The third light-hole miniband of a GaAs/AlGaAs superlattice with seven layers in 38.5 nm

At zero in-plane momentum, a light hole's envelope u(z) has H = −(d/dz) p (d/dz) + V, with p = (38.1/m) meV nm² for a relative mass m. These model layers repeat without end:

layer | material | d (nm) | V (meV) | m
1 | Al0.3Ga0.7As | 2.5 | 150 | 0.12
2 | GaAs | 12 | 0 | 0.09
3 | Al0.1Ga0.9As | 2 | 50 | 0.1
4 | Al0.3Ga0.7As | 2.5 | 150 | 0.12
5 | GaAs | 8 | 0 | 0.09
6 | Al0.3Ga0.7As | 1.5 | 150 | 0.12
7 | GaAs | 10 | 0 | 0.09

Enclose miniband 3 for all Bloch vectors, in meV.

All bounds are rounded outwards (lower ones down, upper ones up). Widths, gaps and percentages come from the printed bounds.

A free (Neumann) cut lets u jump, so it can only lower the levels. A hard (Dirichlet) one forces u = 0, and can only raise them. Neither leaves any dependence on the Bloch vector. Cutting all seven interfaces leaves boxes with levels V + p(jπ/d)², from j = 0 if free and j = 1 if hard. Here p ≈ 317.5, 423.3, 381.0, 317.5, 423.3, 317.5, 423.3 and pπ²/d² ≈ 501.4, 29.01, 940.1, 501.4, 65.28, 1393, 41.78. Rounded outwards, the free levels start 0, 0, 0, 29 and the hard ones 30, 42, 66, 117.

Cutting through the middles of layers 1, 4 and 6 leaves three wells.

between layers | lowest free levels ≥ | lowest hard levels ≤
1 and 4 | 13.14, 51.53 | 16.49, 65.53
4 and 6 | 20.15, 90.28 | 39.75, 160.27
6 and 1 | 15.35, 67.00 | 27.81, 111.79

Sorted, these put miniband 3 in [20.15, 39.75] and miniband 4 above 51.53, which proves a gap between them.

Each level is certified by a count. A layer's solution with end values u and w gives ⟨H − E⟩ = a(u² + w²) − 2buw, where q = √(|E − V|/p), a = pq cot qd and b = pq/sin qd (hyperbolic if E < V). Adding these forms gives an exact Schur complement, a cyclic matrix in which neighbouring interfaces couple by −b (the last by +b if u is antiperiodic). So the levels below E number Σ ⌊qd/π⌋, over layers with E > V, plus that matrix's negative pivots (Wittrick–Williams).

By Floquet theory the bottom of miniband 3 is the third periodic level. At E = 30.47, with p and q unrounded in the later columns:

layer | E − V | q | qd | a | b
1 | −119.53 | 0.6136 | 1.534 | 213.819 | 88.135
2 | 30.47 | 0.2683 | 3.219 | 1456.549 | −1460.971
3 | −19.53 | 0.2264 | 0.453 | 203.345 | 184.142
4 | −119.53 | 0.6136 | 1.534 | 213.819 | 88.135
5 | 30.47 | 0.2683 | 2.146 | −73.678 | 135.379
6 | −119.53 | 0.6136 | 0.920 | 268.308 | 184.495
7 | 30.47 | 0.2683 | 2.683 | −229.955 | 256.473

From the interface before layer 1, the diagonal is −16.136, 1670.368, 1659.894, 417.164, 140.141, 194.630, 38.353 and the corner entry −256.473. These rounded entries have pivots −16.1, 2152, 668, 366, 119, 40.5, 7.2, of the same signs as the exact ones, so the count is 1 + 1 = 2 and the bottom is above 30.47.

The top of miniband 3 is the third antiperiodic level. At E = 31.24:

layer | E − V | q | qd | a | b
1 | −118.76 | 0.6116 | 1.529 | 213.327 | 88.330
2 | 31.24 | 0.2717 | 3.260 | 968.045 | −974.852
3 | −18.76 | 0.2219 | 0.444 | 202.845 | 184.387
4 | −118.76 | 0.6116 | 1.529 | 213.327 | 88.330
5 | 31.24 | 0.2717 | 2.173 | −79.086 | 139.569
6 | −118.76 | 0.6116 | 0.917 | 267.961 | 184.654
7 | 31.24 | 0.2717 | 2.717 | −254.053 | 278.869

From the interface before layer 1, the diagonal is −40.726, 1181.372, 1170.890, 416.172, 134.241, 188.875, 13.908 and the corner entry 278.869. These rounded entries have pivots −40.7, 1373, 479, 345, 112, 14.4, −30.0, of the same signs as the exact ones, so the count is 1 + 2 = 3 and the top is below 31.24.

Bisecting on the same count gives the levels for each choice of cut:

cut at | bottom ≥ | top ≤ | excess over the last row's width | time
every interface | 0 | 66 | 8607% | –
every barrier | 20.15 | 39.75 | 2486% | 0.4 s
middle of layer 1 only | 30.03 | 31.87 | 143% | 0.1 s on average
middle of layer 2 only | 19.8 | 52.6 | 4227% | –
middle of layer 3 only | 30.413 | 31.325 | 20% | –
middle of layer 4 only | 28.22 | 33.85 | 643% | –
middle of layer 5 only | 28.9 | 56.7 | 3568% | –
middle of layer 6 only | 22.7 | 34.9 | 1509% | –
middle of layer 7 only | 21.8 | 56.2 | 4438% | –
no cut | 30.474 | 31.232 | – | 89 ms

The free cut in layer 6 loses about 7.8 at the bottom. Adding γu² just after it and subtracting γu² just before it changes nothing in the uncut crystal, but makes the bound 28.521 at γ = −160, 30.474 at γ = −330 and 27.480 at γ = −660 meV nm. These γ are chosen from the uncut crystal's edge state, as about half, once and twice its p(du/dz)/u ≈ −329 there.

With no cut, the bottom is also at most 30.475 and the top at least 31.231, so the width lies in [0.756, 0.758]. Miniband 2 ends in [19.362, 19.363], so the gap below lies in [11.111, 11.113]. Miniband 4 starts in [56.706, 56.707], so the gap above lies in [25.474, 25.476].